Delsarte–Yudin bounds for 140 axes on ℝP⁵ with the exponential repulsion exp(−2.5r)

N = 140 undirected axes in ℝ⁶ act as classical particles. Two at an angle θ have the distance r = sin θ. The energy E sums exp(−2.5r) over all 9730 pairs, and E₀ is its minimum.

Bounds are rounded outwards (lower ones down, upper ones up). Gaps come from the printed bounds, and shares of the gap are rounded so that they add up.

Write exp(−2.5r) as f(t), with t = cos²θ. The zonal polynomials of ℝP⁵ are P₁ = (6t − 1)/5, P₂ = (80t² − 48t + 3)/35, P₃ = (112t³ − 120t² + 30t − 1)/21, P₄ = (2304t⁴ − 3584t³ + 1680t² − 240t + 5)/165, P₅ = (5632t⁵ − 11520t⁴ + 8064t³ − 2240t² + 210t − 3)/143, … By the addition theorem, each structure factor S_k = 1 + (1/70) Σ_pairs P_k(t) is a sum of squares. For h = Σ c_k P_k,
E = 9800 c₀ − 70 h(1) + Σ_pairs (f − h) + 70 Σ_(k≥1) c_k S_k,
so E₀ ≥ 9800 c₀ − 70 h(1) if h ≤ f and c₁, c₂, … ≥ 0.

Where should h touch f? The uniform moments are ⟨t^j⟩ = 1/6, 1/16, 1/32, 7/384, 3/256, … If S₁ to S_m vanished, a particle's 139 partners would have Σ t^j = 140⟨t^j⟩ − 1 = 67/3, 31/4, 27/8, 149/96, 41/64, … up to j = m. Rule m, the Gauss or Radau quadrature for these sums, puts w partners at each root t of a polynomial. As f's derivatives are nonnegative, its Hermite interpolant there is an h ≤ f. Each has c_k ≥ 0, and proves E₀ ≥ 70 Σ w f. The last column is the rule's own 1 + Σ w P_(m+1)(t), which no real configuration can make negative. All entries are calculated from the unrounded t and w.
m | polynomial | t (w) | f(t) | lower bound | S_(m+1)
1 | 417t − 67 | 0.161 (139) | 0.1012 | 984.9 | −9.5
2 | t(268t − 93) | 0 (74.64), 0.347 (64.36) | 0.08208, 0.1326 | 1026.39 | −3.7
3 | 340t² − 174t + 9 | 0.058 (103.01), 0.453 (35.99) | 0.08840, 0.1575 | 1034.209 | −0.42
4 | t(72t² − 40t + 3) | 0 (27.22), 0.089 (79.02), 0.466 (32.76) | 0.08208, 0.09203, 0.1610 | 1034.552 | 3.2
At m = 5, 56t³ + 120t² − 75t + 4 has a root outside (0, 1). Rule 4 has S₆ = 0.31, S₇ = −0.045, S₈ = 2.1, S₉ = 0.51, S₁₀ = 1.4.

For an explicit h of degree 4, round the nodes to 0, 0.1, 0.1, 0.5, 0.5 (doubled where h is tangent). Calculated unrounded and shown to 7 decimals, f's divided differences are
order 0: 0.082085, 0.0933212, 0.0933212, 0.1707138, 0.1707138
order 1: 0.1123618, 0.1229614, 0.1934815, 0.3017822
order 2: 0.1059968, 0.1763001, 0.2707517
order 3: 0.1406066, 0.2361288
order 4: 0.1910444
h = 0.082085 + 0.1123618t + 0.1059968t(t − 0.1) + 0.1406066t(t − 0.1)² + 0.1910444t(t − 0.1)²(t − 0.5)
= 0.082085 + 0.1022129t + 0.0988904t² + 0.0068755t³ + 0.1910444t⁴
= 0.1089986 + 0.1765722 P₁ + 0.1248455 P₂ + 0.0570104 P₃ + 0.0136816 P₄.
Here f − h = t(t − 0.1)²(t − 0.5)² f⁽⁵⁾(ξ)/120 ≥ 0, h(1) = 0.4811083 and E₀ ≥ 1034.50.

Rule 4 violates S₇ ≥ 0. Linear programs go further, with h ≤ f proved in interval arithmetic.
degree | k > 4 held at S_k ≈ 0 | nearest shells t (w) with w ≥ 0.01, uncertified | lower bound | next S_k ≤ −0.002 (k ≤ 18) | seconds
7 | 7 | 0.003 (29.11), 0.091 (77.17), 0.466 (32.72) | 1034.553 | – | 0.04

The best of 498 numerical descents has, numerically, 20 kinds of site, with t from 0 to 0.571. Its verified energy gives 1034.553 ≤ E₀ ≤ 1034.968. Random positions average 1065.19, so the correlation energy (the amount that the upper bound saves) is 30.22. Relative to the correlation energy, the gap is 166% at degree 1, 28% at 2, 2.5% at 3, 1.4% at 4 and 1.4% at 7.

Of the remaining gap of 0.415, Σ (f − h) supplies 18.6% (all shares are uncertified, and from unrounded values). Here the trial's pairs are assigned to the relaxed optimum's nearest shell in t:
r | partners, relaxed | partners, trial | share of gap
0.731 | 32.7 | 32.57 | 16.5%
0.954 | 77.2 | 68.27 | 2.1%
0.999 | 29.1 | 38.16 | under 0.1%
The S_k supply 81.4%. Forbidding P_k at degree 7 adds the last column to the relative gap. A 0 means zero within the solvers' tolerance.
k | c_k | relaxed S_k | trial S_k | share of gap | loss
1 | 0.176 | 0 | 1.7×10⁻⁵ | 0.1% | 661%
2 | 0.123 | 0 | 0.00050 | 1.0% | 141%
3 | 0.0553 | 0 | 0.0068 | 6.4% | 24%
4 | 0.0132 | 0 | 0.32 | 70.7% | 0.25%
5 | 0 | 3.2 | 2.6 | 0% | 0
6 | 0 | 0.29 | 0.46 | 0% | 0
7 | 0.000378 | 0 | 0.50 | 3.2% | 0.0039%

No slack term can exceed the gap, so a ground state has every r ≥ 0.04 (by interval bounds on the last f − h; the trial's least is 0.655) and S₁ ≤ 0.415/(70c₁) ≤ 0.034.